Branching on symmetry in a 2-RDM bound: 12 electrons in 8 orbitals of peroxynitrous acid with its O1–O2 bond stretched to 2.70 Å

Peroxynitrous acid (HNO₃, SMILES OON=O, with its heavy atoms numbered from the left), with its O1–O2 bond stretched from 1.56 to 2.70 Å. It lies in the xy plane. Bond lengths in Å: O2–N 1.21; O1–H 0.96. We keep 12 electrons in 8 localized RHF/6-31G orbitals, and freeze the other 20. Filled in the mean field: 1 = σ(O1–H), 2 = sp(O1), 3 = σ(O1–O2), 4 = p(O1) − sp(N), 5 = πz(O2–N), 6 = pz(O1). Empty: 7 = σ*(O1–O2–N), 8 = σ*(O1–H).

H = Σ h_pq E_pq + ½ Σ (pq|rs)(E_pq E_rs − δ_qr E_ps), where E_pq = a_p†a_q + b_p†b_q, and a and b annihilate up and down electrons. Our bounds are for this finite model, defined by these rounded integrals, with h_pq = h_qp, (pq|rs) = (qp|rs) = (rs|pq) and all others zero. Repulsion integrals under 10 were replaced by their mean field. All energies are in millihartree.
h11 = −5583, h22 = −5750, h33 = −4643, h44 = −3969, h55 = −4208, h66 = −5372, h77 = −4657, h88 = −4003, h12 = −380, h13 = −11, h14 = 3, h18 = −870, h23 = −29, h24 = 28, h27 = −71, h28 = 4, h34 = 205, h37 = −313, h47 = 608, h56 = −4, h78 = −22
(11|11) = 851, (11|22) = 578, (11|33) = 286, (11|44) = 196, (11|55) = 176, (11|66) = 661, (11|77) = 418, (11|88) = 705, (22|22) = 882, (22|33) = 316, (22|44) = 216, (22|55) = 187, (22|66) = 746, (22|77) = 469, (22|88) = 510, (33|33) = 586, (33|44) = 315, (33|55) = 546, (33|66) = 305, (33|77) = 413, (33|88) = 257, (44|44) = 666, (44|55) = 372, (44|66) = 208, (44|77) = 355, (44|88) = 179, (55|55) = 678, (55|66) = 183, (55|77) = 365, (55|88) = 168, (66|66) = 792, (66|77) = 450, (66|88) = 551, (77|77) = 441, (77|88) = 358, (88|88) = 663
(12|12) = 25, (13|13) = 11, (16|16) = 59, (17|17) = 30, (18|18) = 182, (23|23) = 24, (24|24) = 16, (26|26) = 124, (27|27) = 64, (28|28) = 42, (34|34) = 29, (35|35) = 31, (37|37) = 145, (45|45) = 12, (47|47) = 127, (57|57) = 11, (67|67) = 20, (68|68) = 25, (78|78) = 13
(11|12) = 44, (11|18) = 96, (11|28) = 59, (11|34) = −79, (11|37) = 143, (11|47) = −139, (22|12) = −12, (22|18) = 170, (22|28) = −71, (22|34) = −89, (22|37) = 165, (22|47) = −157, (33|18) = 43, (33|24) = −10, (33|27) = 19, (33|34) = 37, (33|37) = −134, (33|47) = −32, (44|18) = 27, (44|34) = 50, (44|37) = −20, (44|47) = 177, (55|27) = 17, (55|34) = 64, (55|37) = −171, (55|47) = 29, (66|12) = 39, (66|18) = 174, (66|34) = −85, (66|37) = 156, (66|47) = −150, (77|12) = 20, (77|18) = 96, (77|27) = 10, (77|34) = −15, (77|37) = 18, (77|47) = −42, (88|12) = 15, (88|18) = 13, (88|28) = 50, (88|34) = −63, (88|37) = 112, (88|47) = −112
(12|18) = 29, (12|28) = 23, (12|37) = 12, (12|47) = −10, (13|17) = 19, (13|23) = 10, (13|27) = 16, (13|78) = 10, (14|17) = −15, (14|27) = −13, (16|26) = 51, (16|68) = 31, (17|23) = 16, (17|24) = −13, (17|27) = 26, (17|78) = 17, (18|28) = −19, (18|34) = −25, (18|37) = 50, (18|47) = −42, (23|24) = −19, (23|27) = 39, (24|27) = −31, (26|68) = 21, (27|78) = 11, (34|37) = −56, (34|47) = 43, (35|57) = −13, (36|67) = 13, (37|47) = −41, (46|67) = −10

We want a narrow window on the energy E of the lowest singlet. Does symmetry help more than further positivity conditions? The variational 2-RDM (two-electron reduced density matrix) lower bound, or bootstrap, is a semidefinite program. Its unknowns are the one- and two-body moments (expectation values), and it minimizes ⟨H⟩ under conditions that the true state meets. The moments that it finds, the minimizer, need not be those of any state. They can be taken real, and averaged over spin rotations and the changes of orbitals' signs that leave H unchanged. We start with the sum rules ⟨N⟩ = 12, ⟨E_pq N⟩ = 12⟨E_pq⟩ and ⟨S²⟩ = 0, and with ⟨O†O⟩ ≥ 0 for every O that removes two electrons (the P condition), adds two (Q) or moves one (G). Our plan from the start is to branch on a symmetry. In the first step we compare that with some cheap conditions, and then we set a target for the gap. At each later step we try further conditions, going on to larger ones, up to a limit, if none gains much. We shortlist them by their results, and from that list keep the cheapest that meets the target, or else the cheapest that gains at least two thirds as much as the best.

For orbital 1, say, α1 = a1†a1, β1 = b1†b1, α1′ = 1 − α1, n1 = E11, m1 = 2 − n1, q1 = n1 − 1, S1 is its spin, and s1 projects on single occupation. A configuration lists the number of electrons in each orbital. The upper bound comes from a trial state, here the lowest singlet eigenvector, at −34213.306. Its main configurations, with their weights rounded down, are 22222110 66.8%, 22122120 26.7%, 22212120 4.8%, 02222112 0.53%, 02122122 0.26%, 22222101 0.10%. Numbers are computed in floating point unless they are called proved. Proved bounds are rounded outwards. Unproved energies and gains can be off by 1 in their last digit, as we round them so that they add up. Working uses the printed numbers, an expectation value given without working uses the unrounded moments, and a 0 may be a small number rounded.

Step 1. P, Q and G give −34215.735, which leaves a gap of 2.429. We show a few of the moments, rounded, in units of 10⁻⁴. We mostly pick ones that differ a lot from the trial state's, or that a test below depends on.
moment | meaning | trial state | minimizer
q6 | excess electrons in pz(O1) | 2 | 81
s6 | pz(O1) singly occupied | 9998 | 9917
m1q6 | holes in σ(O1–H) times excess electrons in pz(O1) | 0 | 83
q6n8 | excess electrons in pz(O1) times electrons in σ*(O1–H) | 0 | 93
E81 | an electron from σ(O1–H) to σ*(O1–H) | −44 | −59
E81² | a pair from σ(O1–H) to σ*(O1–H) | −1825 | −1910
E61E86 | electrons from σ(O1–H) to pz(O1) and from pz(O1) to σ*(O1–H) | −407 | −814
Against the trial state, the minimizer changes the terms of H that move no electrons by +2.92. Among the others, it saves most on moving an electron from σ(O1–H) to σ*(O1–H) (−2.14), then a pair from σ(O1–H) to σ*(O1–H) (−1.54), then two electrons from σ(O1–H) and σ(O1–O2) to σ*(O1–O2–N) and σ*(O1–H) (−1.18).

To find the numbered tests, we scan thousands of simple inequalities at the minimizer, and pick a few that it breaks, favouring short ones with a large estimated gain. For contrast, we sometimes add one that it meets.

Erdahl's T2 condition is ⟨O†O + OO†⟩ ≥ 0 for any sum O of products of a creator followed by two annihilators. The three-body terms cancel.
(1) This tests the amplitude for moving an electron from σ(O1–H) to σ*(O1–H) with the T2 operators u = a6†a1a8, v = b6†a1b1 and w = b6†a8b8, writing (u,v) for ⟨u†v + vu†⟩.
(u,u) = ⟨α1α6′α8 + α1′α6α8′⟩ = ⟨α8 + α1′α6 − α1′α8 − α6α8⟩ = 135 + 77 − 114 − 87 = 11
(v,v) = ⟨α1β1β6′ + α1′β1′β6⟩ = ⟨1 − α1′ − β1′ − β6 + α1′β1′ + α1′β6 + β1′β6⟩ = 10000 − 115 − 115 − 5041 + 105 + 79 + 77 = 4990
(w,w) = ⟨β6′α8β8 + β6α8′β8′⟩ = ⟨β6 − β6α8 − β6β8 + α8β8⟩ = 5041 − 95 − 87 + 121 = 4980
(u,v) = ⟨a8†b6†b1a6⟩ = −281
(u,w) = ⟨−a6†b8†b6a1⟩ = 281
(v,w) = ⟨a8†b8†b1a1⟩ = −955
For O = 20u + v − w, (O,O) = 400(11) + 4990 + 4980 + 40(−281) − 40(281) − 2(−955) = −6200, which is impossible. The trial state gives 8344.

T1 is like T2, but for products of three annihilators. Braces limit O to some orbitals. Three sets in braces give the orbitals for each of O's three factors. We can ask that a few orbitals have a positive reduced density matrix, with only the electron numbers and spins that the other orbitals can complete. Its higher moments are new unknowns, shared with any other condition on those orbitals.
A condition's cost is its number of Lagrange multipliers: one for an equation or inequality, and r(r + 1)/2 for each spin block with r rows, which makes 6304 for P, Q and G. Its least eigenvalue is that of its matrix at the current minimizer, in the moments' units, with a row for each distinct product of operators. Its gain is the rise in the bound when we add it and solve again. A density matrix has a row for each allowed state. Higher moments are chosen to make the least eigenvalue as large as possible, even where kept conditions share them.
To search for good orbitals for a type of condition, we estimate the gains of many choices, solve with up to three of the most promising, and list the best. Other candidates may just take the orbitals of a numbered test. In all we solve with 6 conditions, and list 4.
condition | cost | least eigenvalue | gain
(1) for every choice of orbitals | 168 | – | 0.151
T2 on {1,8}†{6}{1,2,7,8} | 172 | −47 | 0.763
T1 on {1,6,7,8} | 220 | −31 | 0.450
density matrices of {1,3,8}, {1,6,8} and {1,7,8} | 273 | −4.3 | 1.233

Now consider symmetry. Every term of H changes the number of electrons in {5,6} by an even amount, so an eigenstate can be taken to have a definite parity there, which is that of the number of singly occupied orbitals.
{5,6} is odd in the trial state, which requires −1 + s5 + s6 = 0. The minimizer has ⟨−1 + s5 + s6⟩ = −10000 + 1 + 9917 = −82, which shows that it mixes in the other parity.

We can add the density matrix of such a set with both parities, or branch: solve once with only its even states and once with only its odd ones, and take the lower of the two bounds.
orbitals | both parities | even | odd | gain
{5,6} | −34215.735 | −34182.709 | −34215.190 | 0.545
As planned, we branch on {5,6}, which gains less than the best of the conditions above, even though we put a low cap on their cost. Adding all of T1 instead would gain 1.377 at a cost of 15792. The even branch is already above the trial state, so only the odd one needs more work, and its gap is 1.884. We set a target of 0.15. From now on, a density matrix keeps only the states that can occur in that branch.

Step 2.
moment | meaning | trial state | minimizer
m1q6 | holes in σ(O1–H) times excess electrons in pz(O1) | 0 | 56
m5q6 | holes in πz(O2–N) times excess electrons in pz(O1) | 2 | 23
q6n8 | excess electrons in pz(O1) times electrons in σ*(O1–H) | 0 | 65
E81 | an electron from σ(O1–H) to σ*(O1–H) | −44 | −53
E86² | a pair from pz(O1) to σ*(O1–H) | 0 | −28

The negative eigenvalues of the whole T1 matrix, over spin orbitals, add up to −307 in those units, with most weight on products of the orbitals 168 (20%), 178 (17%), 138 (8%) and 166 (7%). Those of T2 add up to −2443, led by 6†78 (5%), 8†68 (4%), 8†18 (4%) and 7†16 (4%).

(2) Let T = S4 + S6 + S8, the spin of orbital 4, pz(O1) and σ*(O1–H), and X = s6 − s4 − s8. If just 6 is singly occupied, X = 1 and a spin is left over, so T² ≥ ¾. Otherwise X ≤ 0. So T² ≥ ¾X.
⟨T² − ¾X⟩ = ⟨(3/2) s4 + (3/2) s8 + 2 S4·S6 + 2 S4·S8 + 2 S6·S8⟩ = (3/2)(496) + (3/2)(26) + 2(−369) + 2(1) + 2(−15) = 17, so it holds. The trial state gives 31.

(3) An orbital that is empty or doubly occupied acts as a spin ½ (Anderson's pseudospin), which adding a pair flips. W = ¼[(n6 − 1)(n8 − 1) − (E68² + E86²)] is a product of the pseudospins of pz(O1) and σ*(O1–H). It is ¼ or −¾ if neither is singly occupied, and otherwise 0. So W ≤ ¼(1 − s6).
⟨¼(1 − s6) − W⟩ = ⟨¼ + ¼ q6 − ¼ s6 − ¼ q6n8 + ½ E86²⟩ = 2500 + ¼(23) − ¼(9975) − ¼(65) + ½(−28) = −18.25, which is impossible. The trial state gives 0.7.

(4) X = α6 + β6 − α5′ − β5′ − α8 takes integer values, so X(X − 1) ≥ 0.
⟨½X(X − 1)⟩ = ⟨α5′ + β5′ + α8 + α5′β5′ − α5′α6 − β5′α6 − α5′β6 − β5′β6 + α5′α8 + β5′α8 + α6β6 − α6α8 − β6α8⟩ = 13 + 13 + 133 + 0 − 12 − 12 − 12 − 12 + 9 + 8 + 24 − 78 − 87 = −13, which is impossible. The trial state gives 0.

T2′ extends T2 by letting each of its two squares add its own single annihilators, on any of the same orbitals, to O. Doublet or quartet limits O to that spin.
We solve with 14 conditions, and list 11.
condition | cost | least eigenvalue | gain
density matrix of {6,8} | 14 | −12 | 0.067
density matrix of {5,6,8} | 22 | −6.9 | 0.117
(3) for every choice of orbitals | 56 | – | 0.053
doublet T2 on {6}†{1,2,8}{1,7,8} | 105 | −33 | 0.697
(4) for every choice of orbitals | 168 | – | 0.071
(2) for every choice of orbitals | 168 | – | 0.000
quartet T1 on {1,2,3,4,5,6} | 210 | 3343 | 0.000
density matrices of {1,3,8}, {1,6,8} and {1,7,8} | 213 | −4.9 | 1.116
quartet T2 on {1,6,7,8} | 300 | −19 | 0.439
quartet T2 on {1,3,4,7,8}†{1,7,8}{6,7,8} | 465 | −26 | 0.719
T2′ on {1,3,4,7,8}†{6}{1,8} | 583 | −40 | 0.782
We keep the density matrices of {1,3,8}, {1,6,8} and {1,7,8}, and the gap falls to 0.768.

Step 3.
moment | meaning | trial state | minimizer
m5 | holes in πz(O2–N) | 2 | 27
q6 | excess electrons in pz(O1) | 2 | 26
s6 | pz(O1) singly occupied | 9998 | 9973
E21 | an electron from σ(O1–H) to sp(O1) | 61 | 68
E81E73 | electrons from σ(O1–H) to σ*(O1–H) and from σ(O1–O2) to σ*(O1–O2–N) | −278 | −323

The negative eigenvalues of T1 add up to −53, led by 168 (20%), 178 (16%), 138 (10%) and 188 (9%). Those of T2 add up to −886, led by 6†78 (4%), 8†68 (3%), 7†16 (3%) and 6†68 (3%).

A triangle inequality says that the probabilities of an occupation pattern on three spin orbitals and of its opposite have a nonnegative sum.
We solve with 16 conditions, and list 9.
condition | cost | least eigenvalue | gain
density matrix of {3,6,8} | 73 | −0.72 | 0.001
quartet T1 on {1,2,3,4,5,6} | 210 | 3356 | 0.000
density matrix of {1,2,7,8} | 297 | −0.34 | 0.273
quartet T2 on {1,2,6,8} | 300 | −0.39 | 0.003
doublet T2 on {5,6}†{1,8}{3,4,7,8} | 465 | −12 | 0.063
T2′ on {6,7,8} | 606 | −2.3 | 0.000
T1 on {1,2,4,7,8} | 875 | −3.2 | 0.148
all triangle inequalities | 1120 | 0.76 | 0.000
quartet T2 on {3,4,5,7,8}†{1,5,7,8}{3,5,7,8} | 1275 | −3.5 | 0.067
We keep the density matrix of {1,2,7,8}, and the gap falls to 0.495.

Step 4.
moment | meaning | trial state | minimizer
m5 | holes in πz(O2–N) | 2 | 22
q6 | excess electrons in pz(O1) | 2 | 20
s6 | pz(O1) singly occupied | 9998 | 9978
E81 | an electron from σ(O1–H) to σ*(O1–H) | −44 | −45
E81E74 | electrons from σ(O1–H) to σ*(O1–H) and from orbital 4 to σ*(O1–O2–N) | 195 | 240
Against the trial state, the minimizer changes the terms of H that move no electrons by +0.92. Among the others, it saves most on moving two electrons from σ(O1–H) and orbital 4 to σ*(O1–O2–N) and σ*(O1–H) (−0.38), then an electron from σ(O1–H) to σ*(O1–H) (−0.35), then two electrons from σ(O1–H) and σ(O1–O2) to σ*(O1–O2–N) and σ*(O1–H) (−0.27).

The negative eigenvalues of T1 add up to −58, led by 588 (13%), 178 (13%), 168 (13%) and 166 (12%). Those of T2 add up to −865, led by 6†78 (5%), 1†58 (4%), 7†16 (3%) and 6†18 (3%).

We solve with 23 conditions, and list 12. From a long list like this one we also drop some at random, but never the best of all.
condition | cost | least eigenvalue | gain
quartet T2 on {5,6}†{1,2,8}{2,3,4,7} | 253 | −3.8 | 0.123
density matrix of {1,2,6,8} | 333 | −0.49 | 0.096
T2′ on {1,5,8} | 606 | −0.65 | 0.000
quartet T1 on {1,2,3,4,5,6,7} | 630 | 8.4 | 0.000
T1 on {1,2,4,7,8} | 875 | −0.08 | 0.000
T2′ on {1,2,3,4,7,8}†{8}{3,7,8} | 981 | −0.73 | 0.058
T2′ on {5,6}†{1,8}{3,4,7,8} | 1095 | −9.3 | 0.121
all triangle inequalities | 1120 | 1.1 | 0.000
T1 on {1,2,3,4,7,8} | 2695 | −4.4 | 0.072
T2 on {1,2,3,4,7,8}†{6}{1,2,3,4,7,8} | 3294 | −8.7 | 0.188
T1 on {6,8}{1,2,3,7,8}{3,4,5,6,7,8} | 3768 | −9.4 | 0.000
T1 on {1,2,3,4,5,7,8} | 6958 | −4.4 | 0.084
The last addition has cut the gain of T1 on {1,2,4,7,8} from 0.148 to 0.000. We keep T2 on {1,2,3,4,7,8}†{6}{1,2,3,4,7,8}, and the gap falls to 0.307.

Step 5.
moment | meaning | trial state | minimizer
m5 | holes in πz(O2–N) | 2 | 17
s6 | pz(O1) singly occupied | 9998 | 9983
m1m5 | holes in σ(O1–H) times holes in πz(O2–N) | 0 | 21
m5q6 | holes in πz(O2–N) times excess electrons in pz(O1) | 2 | 17
E81 | an electron from σ(O1–H) to σ*(O1–H) | −44 | −45

The negative eigenvalues of T1 add up to −31, led by 588 (29%), 166 (17%), 178 (12%) and 138 (8%). Those of T2 add up to −469, led by 1†58 (8%), 6†78 (5%), 6†18 (3%) and 7†16 (3%).

(5) X = α6 + β6 − α2′ − α5′ − β5′ takes integer values, so X(X − 1) ≥ 0.
⟨½X(X − 1)⟩ = ⟨α2′ + α5′ + β5′ + α2′α5′ + α2′β5′ − α2′α6 − α2′β6 + α5′β5′ − α5′α6 − β5′α6 − α5′β6 − β5′β6 + α6β6⟩ = −0.7, which is impossible. The trial state gives 0.

(6) This tests the amplitude for moving a pair from σ(O1–H) to σ*(O1–H) with the T2 operators u = b5†a1b1, v = b5†a1b2, w = b6†b1a8 and x = b5†a8b8.
(u,u) = ⟨α1β1β5′ + α1′β1′β5⟩ = ⟨β5′ + α1′β1′ − α1′β5′ − β1′β5′⟩ = 9 + 85 − 6 − 5 = 83
(v,v) = ⟨α1β2β5′ + α1′β2′β5⟩ = ⟨β5′ + α1′β2′ − α1′β5′ − β2′β5′⟩ = 9 + 7 − 6 − 1 = 9
(w,w) = ⟨β1β6′α8 + β1′β6α8′⟩ = ⟨α8 + β1′β6 − β1′α8 − β6α8⟩ = 125 + 57 − 96 − 73 = 13
(x,x) = ⟨β5′α8β8 + β5α8′β8′⟩ = ⟨1 − β5′ − α8 − β8 + β5′α8 + β5′β8 + α8β8⟩ = 10000 − 9 − 125 − 125 + 5 + 6 + 104 = 9856
(u,v) = ⟨−b2†b1α1′ + b2†b1β5′⟩ = −24 + 2 = −22
(u,w) = ⟨a8†b5†b6a1⟩ = 5
(u,x) = ⟨a8†b8†b1a1⟩ = −916
(v,w) = 0
(v,x) = ⟨a8†b8†b2a1⟩ = 253
(w,x) = ⟨−b6†b8†b5b1⟩ = −17
For O = 10u − 4v − 2w + x, (O,O) = 100(83) + 16(9) + 4(13) + 9856 − 80(−22) − 40(5) + 20(−916) + 16(0) − 8(253) − 4(−17) = −364, which is impossible. The trial state gives 125. Mixing in 364/489 ≈ 74% of the trial state would repair it, so alone it can close at most that much of the gap.

We solve with 14 conditions, and list 12.
condition | cost | least eigenvalue | gain
(5) alone | 1 | – | 0.005
(6) alone | 1 | – | 0.016
(6) with any coefficients | 10 | −2.9 | 0.017
density matrix of {1,5,6,8} | 114 | −0.62 | 0.065
quartet T2 on {5,6}†{1,2,8}{2,3,4,7} | 253 | −4.0 | 0.098
T2′ on {5,6}†{1,2,8}{1,2,8} | 427 | −5.5 | 0.036
all triangle inequalities | 1120 | 0.77 | 0.000
quartet T1 | 1596 | 1.3 | 0.000
T2′ on {1,5,6,8} | 2928 | −4.2 | 0.029
all of T1 | 15792 | −6.9 | 0.045
T2′ on {1,2,4,5,6}†{1,5,6,8}{1,2,3,7,8} | 22961 | −7.7 | 0.132
T2 on {1,2,3,4,5,7,8}†{1,2,3,8}{1,5,7,8} | 23492 | −6.2 | 0.138
We keep quartet T2 on {5,6}†{1,2,8}{2,3,4,7}, and the gap falls to 0.209.

Step 6. The unit is now 10⁻⁵.
moment | meaning | trial state | minimizer
m5 | holes in πz(O2–N) | 15 | 137
q6 | excess electrons in pz(O1) | 15 | 125
s6 | pz(O1) singly occupied | 99985 | 99864
E81 | an electron from σ(O1–H) to σ*(O1–H) | −444 | −461
E81² | a pair from σ(O1–H) to σ*(O1–H) | −18254 | −18327

The negative eigenvalues of T1 add up to −794, led by 166 (19%), 178 (13%), 667 (11%) and 138 (7%). Those of T2 add up to −5479, led by 6†78 (8%), 6†18 (7%), 8†66 (5%) and 7†16 (4%).

We solve with 5 conditions, and list 4.
condition | cost | least eigenvalue | gain
density matrix of {5,6,7,8} | 114 | −26 | 0.010
quartet T1 | 1596 | 16 | 0.000
T2′ on {1,2,3,4,5,7}†{1,8}{1,3,4,5,6,7,8} | 15091 | −45 | 0.102
T2 on {1,2,3,4,5,7,8}†{1,2,3,8}{1,5,7,8} | 23492 | −26 | 0.078
We keep T2′ on {1,2,3,4,5,7}†{1,8}{1,3,4,5,6,7,8}, and the gap falls to 0.107.

That meets the target. Without branching, the same additions and the density matrix of {5,6} with both parities would leave 0.399. For comparison, the odd branch would leave 0.748 with all of T1 at a cost of 15792, or 0.005 with all of T2′ at a cost of 164856.

For the conditions that we kept, the Lagrange multipliers write H as a constant plus terms with nonnegative expectation values (a sum-of-squares certificate, too long to print). Rounding them and the trial state, checking in exact arithmetic and rounding the result outwards proves that the even branch is at least −34182.709, and that −34213.413 ≤ E ≤ −34213.306.
Evaluating the certificate in the trial state shows where the remaining gap is, rounded so as to add up: 0.030 in Q, 0.029 in G, 0.003 in the density matrices of {1,3,8}, {1,6,8} and {1,7,8}, 0.008 in the density matrix of {1,2,7,8}, 0.011 in T2 on {1,2,3,4,7,8}†{6}{1,2,3,4,7,8}, 0.004 in quartet T2 on {5,6}†{1,2,8}{2,3,4,7} and 0.022 in T2′ on {1,2,3,4,5,7}†{1,8}{1,3,4,5,6,7,8}. The other conditions have under 0.001 each.